A quantum dot of 22 unit cubes in two layers

Layer 1:
A B C · ·
D E F G ·
H I J K ·
L M N O P

Layer 2:
· · · · ·
· · Q · ·
R S T · ·
· U V · ·

Layers are stacked along z, with x to the right and y up the page. Bound the lowest eigenvalue λ of the continuum −∇² in the union of A to V, with ψ = 0 on its surface. Is the seven-point finite-difference eigenvalue a bound here?

Bounds are rounded outwards (lower ones down, upper ones up). Gaps come from the printed bounds.

Enlarging the dot lowers λ, so the enclosing 5×4×2 box gives λ ≥ π²(1/25 + 1/16 + 1/4) ≥ 3.479. The ball of the same volume 22, with a radius just under 1.7383, lies lower too (Faber–Krahn), so λ ≥ π²/1.7383² ≥ 3.266. Along a wall-to-wall chord of length ℓ, the kinetic energy is at least π²/ℓ² per unit probability. Summed over the axis-parallel chords through a point, 1/ℓ² is 1/25 + 1/16 + 1/4 = 141/400 in M and N; 1/16 + 1/16 + 1/4 = 3/8 in F, H, I and J; 1/9 + 1/9 + 1/4 = 17/36 in T; 1/9 + 1/4 + 1/4 = 11/18 in S and V; 1/4 + 1/4 + 1/4 = 3/4 in U; 1/25 + 1/16 + 1 = 441/400 in L; and no less in A, B, C, D, E, G, K, O, P, Q and R. So λ ≥ 141π²/400 ≥ 3.479.

A plane section, which costs at least its own lowest level (certified separately), can replace two of the chords. Each cube then pays for its section and for the chord normal to it.

normal | sections and their lower bounds | a cheapest cube | λ ≥
x | CFJNQTV 3.49; BEIMSU 4.69; ADHLR 8.03; GKO 10.96; P 19.73 | N: 3.49 + π²/25 | 3.88
y | HIJKRST 3.49; LMNOPUV 4.48; DEFGQ 8.03; ABC 10.96 | H: 3.49 + π²/16 | 4.10
z | ABCDEFGHIJKLMNOP 1.34; QRSTUV 4.47 | F: 1.34 + π²/4 | 3.80

The inscribed 2×2×2 box IJMNSTUV gives λ ≤ 3π²/4 ≤ 7.403. A better trial state mixes the normalized ground states of four boxes, each extended by zero: u₁ on IJMNSTUV (2×2×2, level 7.403), u₂ on DEFGHIJKLMNO (4×3×1, level 11.59), u₃ on FJNQTV (1×3×2, level 13.44) and u₄ on HIJRST (3×1×2, level 13.44). Where they overlap, (∫uᵢuⱼ, ∫∇uᵢ·∇uⱼ) is (0.412, 1.73) for u₁u₂; (0.486, 2.94) for u₁u₃ and u₁u₄; (0.347, 1.46) for u₂u₃; (0.383, 1.61) for u₂u₄; (0.256, 1.20) for u₃u₄. These are rounded to the safe side, and ψ = 10u₁ + 3u₂ + u₃ + u₄ has ∫ψ² ≥ 160.052 and ∫|∇ψ|² ≤ 1113.71, so λ ≤ 6.959.

Hersch's method gives each shared face its own number p, and adds p∫ψ² over that face to the energy on one side and −p∫ψ² on the other, which changes nothing in total. Each cube then separates into intervals with these Robin coefficients at their ends (∞ at walls), and λ is at least the lowest cube's level. The table gives each interval's two coefficients and its ground state, with rounded constants and coordinates measured within the cube, and adds up the exact levels, each rounded down.

cube | x ends: ground state | y | z | level ≥
A | (∞, −1): x | (−2.1, ∞): sinh(2.03(1−y)) | (∞, ∞): sin(πz) | −4.12 + 9.86 = 5.74
B | (1, −1): exp(x) | (−1.8, ∞): sinh(1.68(1−y)) | (∞, ∞): sin(πz) | −1.00 − 2.82 + 9.86 = 6.04
C | (1, ∞): sin(2.03(1−x)) | (−2.8, ∞): sinh(2.78(1−y)) | (∞, ∞): sin(πz) | 4.11 − 7.72 + 9.86 = 6.25
D | (∞, −0.9): sin(0.542x) | (−2.1, 2.1): exp(−2.1y) | (∞, ∞): sin(πz) | 0.29 − 4.41 + 9.86 = 5.74
E | (0.9, −0.7): sinh(0.635x + 0.88) | (−1.9, 1.8): cosh(1.90(1−y) + 1.8) | (∞, ∞): sin(πz) | −0.41 − 3.62 + 9.86 = 5.83
F | (0.7, 2.2): sin(1.44(1−x) + 0.58) | (−1.1, 2.8): sinh(0.948(1−y) + 0.35) | (∞, 1.4): sin(2.15z) | 2.08 − 0.90 + 4.61 = 5.79
G | (−2.2, ∞): sinh(2.14(1−x)) | (−0.8, ∞): sin(0.759(1−y)) | (∞, ∞): sin(πz) | −4.58 + 0.57 + 9.86 = 5.85
H | (∞, −1.3): sinh(0.978x) | (1.1, 2.1): cos(1.55y − 0.62) | (∞, 1.2): sin(2.09z) | −0.96 + 2.40 + 4.37 = 5.81
I | (1.3, −0.1): cos(0.868x − 0.98) | (0.4, 1.9): cos(1.28y − 0.30) | (∞, 0.5): sin(1.84z) | 0.75 + 1.63 + 3.37 = 5.75
J | (0.1, 2.3): sin(1.18(1−x) + 0.47) | (0.3, 1.1): cos(1.07y − 0.27) | (∞, 0.4): sin(1.79z) | 1.39 + 1.14 + 3.20 = 5.73
K | (−2.3, ∞): sinh(2.25(1−x)) | (0.3, 0.8): cos(0.981y − 0.30) | (∞, ∞): sin(πz) | −5.06 + 0.96 + 9.86 = 5.76
L | (∞, −2): sinh(1.92x) | (∞, −1.1): sinh(0.553y) | (∞, ∞): sin(πz) | −3.67 − 0.31 + 9.86 = 5.88
M | (2, 0.2): sin(1.20x + 0.54) | (∞, −0.4): sin(1.26y) | (∞, 0.2): sin(1.69z) | 1.43 + 1.59 + 2.85 = 5.87
N | (−0.2, 2.4): sin(0.982(1−x) + 0.39) | (∞, −0.3): sin(1.35y) | (∞, 0.3): sin(1.74z) | 0.96 + 1.82 + 3.03 = 5.81
O | (−2.4, 3.7): sinh(2.39(1−x) + 0.77) | (∞, −0.3): sin(1.35y) | (∞, ∞): sin(πz) | −5.72 + 1.82 + 9.86 = 5.96
P | (−3.7, ∞): sinh(3.70(1−x)) | (∞, ∞): sin(πy) | (∞, ∞): sin(πz) | −13.66 + 9.86 + 9.86 = 6.06
Q | (∞, ∞): sin(πx) | (−1.8, ∞): sinh(1.68(1−y)) | (−1.4, ∞): sinh(1.14(1−z)) | 9.86 − 2.82 − 1.31 = 5.73
R | (∞, −1.9): sinh(1.80x) | (∞, ∞): sin(πy) | (−1.2, ∞): sinh(0.790(1−z)) | −3.24 + 9.86 − 0.63 = 5.99
S | (1.9, −0.2): sin(0.908x + 0.45) | (0.7, ∞): sin(1.92(1−y)) | (−0.5, ∞): sin(1.17(1−z)) | 0.82 + 3.68 + 1.35 = 5.85
T | (0.2, ∞): sin(1.69(1−x)) | (0.2, 1.8): sin(1.17(1−y) + 0.57) | (−0.4, ∞): sin(1.26(1−z)) | 2.85 + 1.35 + 1.59 = 5.79
U | (∞, 0.2): sin(1.69x) | (∞, −0.7): sin(0.921y) | (−0.2, ∞): sin(1.43(1−z)) | 2.85 + 0.84 + 2.05 = 5.74
V | (−0.2, ∞): sin(1.43(1−x)) | (∞, −0.2): sin(1.43y) | (−0.3, ∞): sin(1.35(1−z)) | 2.05 + 2.05 + 1.82 = 5.92

Hence λ ≥ 5.73, set by J and Q, which beats the planes' 4.10. Subdividing tightens this. Each row below uses the optimal p on its grid for the lower bound, and Rayleigh–Ritz with piecewise triquadratic functions for the upper one. Graded parts grow as 1:3:5 from both ends.

parts per side | numbers p | functions | lower | upper | gap/upper | time
1 | 35 | 73 | 5.81 | 6.40 | 9.2% | 10 ms
2 equal | 404 | 955 | 5.94 | 6.29 | 5.6% | 50 ms
4 equal | 3728 | 9367 | 6.08 | 6.25 | 2.7% | 0.9 s
4 graded | 3728 | 9367 | 6.12 | 6.24 | 1.9% | 1.1 s
6 graded | 13140 | 33683 | 6.172 | 6.228 | 0.90% | 12 s

On a box, the seven-point Laplacian always underestimates λ. On this region it gives, in floating point:

spacing | inner points | eigenvalue | verdict
1/2 | 73 | 6.374 | too high
1/3 | 347 | 6.377 | too high
1/4 | 955 | 6.351 | too high
1/6 | 3701 | 6.312 | too high
1/8 | 9367 | 6.289 | too high

So it is not a lower bound here.